Consistent marginals for a spin-½ Heisenberg strip with five sites and two triangles per cell

Each cell n ∈ ℤ has spins aₙ, bₙ, cₙ, dₙ and fₙ of length ½ (ħ = 1), and

H = Σₙ [2 (aₙ·bₙ + aₙ·cₙ + bₙ·dₙ + cₙ·dₙ + bₙ·cₙ) + dₙ·fₙ + fₙ·aₙ₊₁].

Bound the ground-state energy per cell, e, by requiring a cluster's density matrix to look translation invariant.

Gaps and percentages come from the printed, rounded numbers.

On the consecutive sites c₁, d₁, f₁, a₂, b₂, c₂, d₂, f₂ (written c₁…f₂), sharing each term equally among its copies gives

K = 2 (a₂·b₂ + a₂·c₂ + b₂·d₂ + b₂·c₂) + c₁·d₁ + c₂·d₂ + (1/2) (d₁·f₁ + d₂·f₂) + f₁·a₂,

whose translates add up to H. The lowest sectors of K begin at −4.036 for total spin 0 (14 multiplets), −4.06963 for 1 (28) and −2.914 for 2 (20). So e ≥ −4.0697 (bounds are verified and rounded outwards). Averaged over translations, the true state has the same reduced density matrix (marginal) on c₁d₁f₁ and c₂d₂f₂, and minimizing ⟨K⟩ under that condition raises the bound to −3.7210. To see what matters, each row below requires one more operator to have the same mean on all its copies in the cluster. Each was picked for its gain and simplicity, from up to 13 tried at that step.

operator | copies' means in the previous optimal density matrix | e ≥ | part of the full gain so far
cₙ·dₙ | −0.70, −0.22 | −3.8851 | 53%
dₙ·fₙ | −0.55, −0.12 | −3.7210 | 100%

The multipliers of these conditions add terms that cancel between translates. Rounded, they give the certificate

K′ = 2 a₂·b₂ + 2 a₂·c₂ + 2 b₂·d₂ + 2 c₂·d₂ + 2 b₂·c₂ + d₂·f₂ + f₁·a₂.

The cluster also holds c₁ and d₁, which this operator leaves free but the sectors count. The lowest sectors of K′ begin at −3.7210 for total spin 0, −3.7210 for 1 and −3.7210 for 2. The lowest is a root of λ⁴ + 3λ³ − 6λ² − 11λ + 5. So e ≥ −3.7210.

Matrix-product states of bond dimension χ give e ≤ −3.376 (χ = 2), −3.71147 (χ = 4) and −3.71169 (χ = 8 to 32). The best product state found has −2.00000, so the correlation energy is about 1.71169. The table's three lower bounds impose no condition, equal means for the terms of H, and equal marginals. The gap from the third to −3.71169 is given relative to the correlation energy.

best cluster tried of each length | states | no condition | terms of H | marginals | gap | time
f₁…f₂ | 64 | −3.7210 | −3.7210 | −3.7210 | 0.54% | 0.03 s
d₁…f₂ | 128 | −3.972 | −3.7210 | −3.7210 | 0.54% | 0.04 s
c₁…f₂ | 256 | −4.0697 | −3.7210 | −3.7210 | 0.54% | 0.04 s
c₁…a₃ | 512 | −4.345 | −3.7210 | −3.7174 | 0.33% | 0.09 s
a₁…f₂ | 1024 | −3.813 | −3.7201 | −3.7140 | 0.13% | 0.4 s
a₁…a₃ | 2048 | −3.997 | −3.7201 | −3.7130 | 0.077% | 1 s
d₁…f₃ | 4096 | −3.882 | −3.7158 | −3.71197 | 0.016% | 5 s

Hence −3.71197 ≤ e ≤ −3.71169. The lower bound comes from the marginals on d₁…f₃, by a separate certificate that is not printed. On d₁…f₃, operators outside H close 93% of the gap left at −3.7158.

uncertified mean | optimum on 8 spins | on 12 | trial state
aₙ·bₙ | −0.470 | −0.473 | −0.473
aₙ·cₙ | −0.470 | −0.473 | −0.473
bₙ·dₙ | −0.470 | −0.473 | −0.473
cₙ·dₙ | −0.470 | −0.473 | −0.473
bₙ·cₙ | 0.250 | 0.250 | 0.250
dₙ·fₙ | −0.231 | −0.213 | −0.213
fₙ·aₙ₊₁ | −0.231 | −0.213 | −0.213

With coefficient g on O = dₙ·fₙ + fₙ·aₙ₊₁, equal marginals within d₁…f₃ and freshly optimized trial states with χ ≤ 16 give:

g | e ≥ | e ≤ | product state | gap | ⟨O⟩ at the optimum | in the trial state
0.25 | −3.512326 | −3.512325 | −1.625000 | 0.000053% | −0.101 | −0.101
0.5 | −3.551226 | −3.551213 | −1.750000 | 0.00072% | −0.211 | −0.211
1 | −3.71197 | −3.71169 | −2.00000 | 0.016% | −0.427 | −0.426
1.5 | −3.9698 | −3.9684 | −2.2500 | 0.081% | −0.595 | −0.592
2 | −4.2983 | −4.2945 | −2.5000 | 0.21% | −0.711 | −0.705